Counting the bound states of the well e^(−r) + 10e^(−4r)

In the continuum in three dimensions, H = −∇² + V(r) (ħ = 1, mass ½), with V(r) = −120(e^(−r) + 10e^(−4r)). For E = 0, −90 and −300, limit the number N(ℓ) of levels below E with angular momentum ℓ, and the total Σ(2ℓ + 1)N(ℓ).

Limits and their constants are rounded outwards to the digits shown (lower ones down, upper ones up), before being turned into whole counts. The tables' limits and the percentages come from the printed numbers.

In t = ln r, N(ℓ) counts the levels of −d²/dt² − q below −λ², where λ = ℓ + ½ and q = r²(E − V). At E = 0, q = 120r²(1 + 10e^(−3r))e^(−r), which peaks at r ≈ 1.7. As q ≤ 67.22 ≤ 8.5², only ℓ ≤ 7 can count (Hardy). Each nodal interval needs its own share of ∫q₊^p dt, where q₊ = max(q, 0) (Bargmann for p = 1, otherwise Glaser–Martin–Grosse–Thirring):
∫q₊ dt = 195, times 1/2, gives N ≤ 97.50/λ
∫q₊² dt = 410967/40 ≈ 10274, times 3/16, gives N ≤ 1927/λ³
∫q₊⁴ dt ≈ 3.7027×10⁷, times 945/8192, gives N ≤ 4272000/λ⁷
∫√q₊ dt ≈ 31.296, times 2/π, gives N ≤ 19.93, as V is monotonic (Calogero–Cohn)
Solvable wells in t, with y ∝ r^b, give both limits. Morse's c + A(2y − y²) has ⌈(√A − √(λ² − c))/|b| − ½⌉ levels. Pöschl and Teller's c + Ay/(1 + y)² has ⌈(√(A + b²/4) − 2√(λ² − c))/b − ½⌉ levels. A negative count means none. Interval arithmetic proves:
(a) Aimed at ℓ = 5, y = √(r/0.98) allows q ≥ −243.98 + 1240y/(1 + y)², so N ≥ ⌈69.929 − 4√(λ² + 243.98)⌉.
(b) Aimed at ℓ = 0, y = √(r/1.6) allows q ≥ −35.07 + 100(2y − y²), so N ≥ ⌈19.500 − 2√(λ² + 35.07)⌉.
(c) Aimed at ℓ = 0, y = (r/1.1)^(3/2) allows q ≤ 388y/(1 + y)², so N ≤ ⌈12.642 − 4λ/3⌉.
The table has the three integral limits that depend on λ, which are to be rounded down, and the lettered ones, which are to be rounded up. Then come the range that all the limits prove, Calogero and Cohn's included, and the true N from a validated node count.
ℓ | p=1 | p=2 | p=4 | (a) | (b) | (c) | proved | N
0 | 195 | 15500 | 547000000 | 7.41 | 7.61 | 11.98 | 8–12 | 10
1 | 65.0 | 571 | 251000 | 7.16 | 7.28 | 10.65 | 8–11 | 9
2 | 39.0 | 124 | 7000 | 6.65 | 6.64 | 9.31 | 7–10 | 8
3 | 27.9 | 44.95 | 664 | 5.90 | 5.74 | 7.98 | 6–8 | 7
4 | 21.7 | 21.2 | 115 | 4.90 | 4.62 | 6.65 | 5–7 | 6
5 | 17.8 | 11.6 | 28.1 | 3.68 | 3.33 | 5.31 | 4–6 | 5
6 | 15.0 | 7.02 | 8.72 | 2.25 | 1.91 | 3.98 | 3–4 | 3
7 | 13.0 | 4.57 | 3.21 | 0.62 | 0.38 | 2.65 | 1–3 | 2
The total, 304, is bracketed by 8 + 24 + 35 + 42 + 45 + 44 + 39 + 15 = 252 and 12 + 33 + 50 + 56 + 63 + 66 + 52 + 45 = 377. For ℓ ≤ 7, Bargmann alone allows 1540, and all the integrals 732. Numerically, as λ rises from ½, N drops at λ ≈ 0.770, 1.960, 3.000, 3.941, 4.804, 5.600, 6.331, 6.993, 7.582 and 8.000. These have Σλ ≈ 48.981 and Σλ³ ≈ 1926.3, which are 50% and 99.96% of their Lieb–Thirring limits, 97.50 and 1927.

At E = −90, q = 30r²(−3 + 4e^(−r) + 40e^(−4r)), which peaks at r ≈ 0.43 and vanishes at 0.856. As q ≤ 37.53 ≤ 6.5², only ℓ ≤ 5 can count. The integrals are about 56.592, 1492.5, 1487700 and 13.445, so N ≤ 28.30/λ, 279.9/λ³, 171700/λ⁷ and 8.56.
(a) Aimed at ℓ = 4, y = r/0.43 allows q ≥ −17.57 + 55(2y − y²), so N ≥ ⌈6.916 − √(λ² + 17.57)⌉.
(b) Aimed at ℓ = 0, y = (r/0.46)^(5/4) allows q ≥ −2.35 + 38(2y − y²), so N ≥ ⌈4.431 − 4√(λ² + 2.35)/5⌉.
(c) Aimed at ℓ = 4, y = (r/0.4)³ allows q ≤ 10.11 + 120y/(1 + y)², so N ≤ ⌈3.186 − 2√(λ² − 10.11)/3⌉ for λ² > 10.11.
(d) Aimed at ℓ = 0, y = (r/0.37)² allows q ≤ 0.01 + 160y/(1 + y)², so N ≤ ⌈5.845 − √(λ² − 0.01)⌉.
ℓ | p=1 | p=2 | p=4 | (a) | (b) | (c) | (d) | proved | N
0 | 56.6 | 2240 | 22000000 | 2.69 | 3.14 | none | 5.36 | 4–6 | 4
1 | 18.9 | 82.94 | 10100 | 2.46 | 2.71 | none | 4.35 | 3–5 | 3
2 | 11.4 | 17.92 | 282 | 2.03 | 2.08 | none | 3.35 | 3–4 | 3
3 | 8.09 | 6.53 | 26.7 | 1.45 | 1.37 | 2.22 | 2.35 | 2–3 | 2
4 | 6.29 | 3.08 | 4.60 | 0.76 | 0.62 | 1.07 | 1.35 | 1–2 | 1
5 | 5.15 | 1.69 | 1.13 | 0.0007 | −0.14 | 0.20 | 0.35 | 1 | 1
The total, 62, is bracketed by 4 + 9 + 15 + 14 + 9 + 11 = 62 and 6 + 15 + 20 + 21 + 18 + 11 = 91.

At E = −300, q = 60r²(−5 + 2e^(−r) + 20e^(−4r)), which peaks at r ≈ 0.25 and vanishes at 0.423. As q ≤ 14.69 ≤ 4.5², only ℓ ≤ 3 can count. The integrals are about 19.119, 193.43, 29157 and 7.4649, so N ≤ 9.560/λ, 36.27/λ³, 3364/λ⁷ and 4.76.
(a) Aimed at ℓ = 2, y = (r/0.25)^(5/4) allows q ≥ −3.62 + 18(2y − y²), so N ≥ ⌈2.894 − 4√(λ² + 3.62)/5⌉.
(b) Aimed at ℓ = 0, y = (r/0.25)^(3/2) allows q ≥ −0.6 + 15(2y − y²), so N ≥ ⌈2.081 − 2√(λ² + 0.6)/3⌉.
(c) Aimed at ℓ = 2, y = (r/0.23)³ allows q ≤ 2.49 + 52y/(1 + y)², so N ≤ ⌈1.956 − 2√(λ² − 2.49)/3⌉ for λ² > 2.49.
(d) Aimed at ℓ = 0, y = (r/0.19)^(5/2) allows q ≤ 0.11 + 76y/(1 + y)², so N ≤ ⌈3.023 − 4√(λ² − 0.11)/5⌉.
ℓ | p=1 | p=2 | p=4 | (a) | (b) | (c) | (d) | proved | N
0 | 19.2 | 291 | 431000 | 1.32 | 1.46 | none | 2.73 | 2–3 | 2
1 | 6.38 | 10.8 | 197 | 0.95 | 0.95 | none | 1.86 | 1–2 | 2
2 | 3.83 | 2.33 | 5.52 | 0.38 | 0.33 | 0.67 | 1.05 | 1 | 1
3 | 2.74 | 0.85 | 0.53 | −0.30 | −0.31 | −0.12 | 0.24 | 0 | 0
The total, 13, is bracketed by 2 + 3 + 5 = 10 and 3 + 6 + 5 = 14.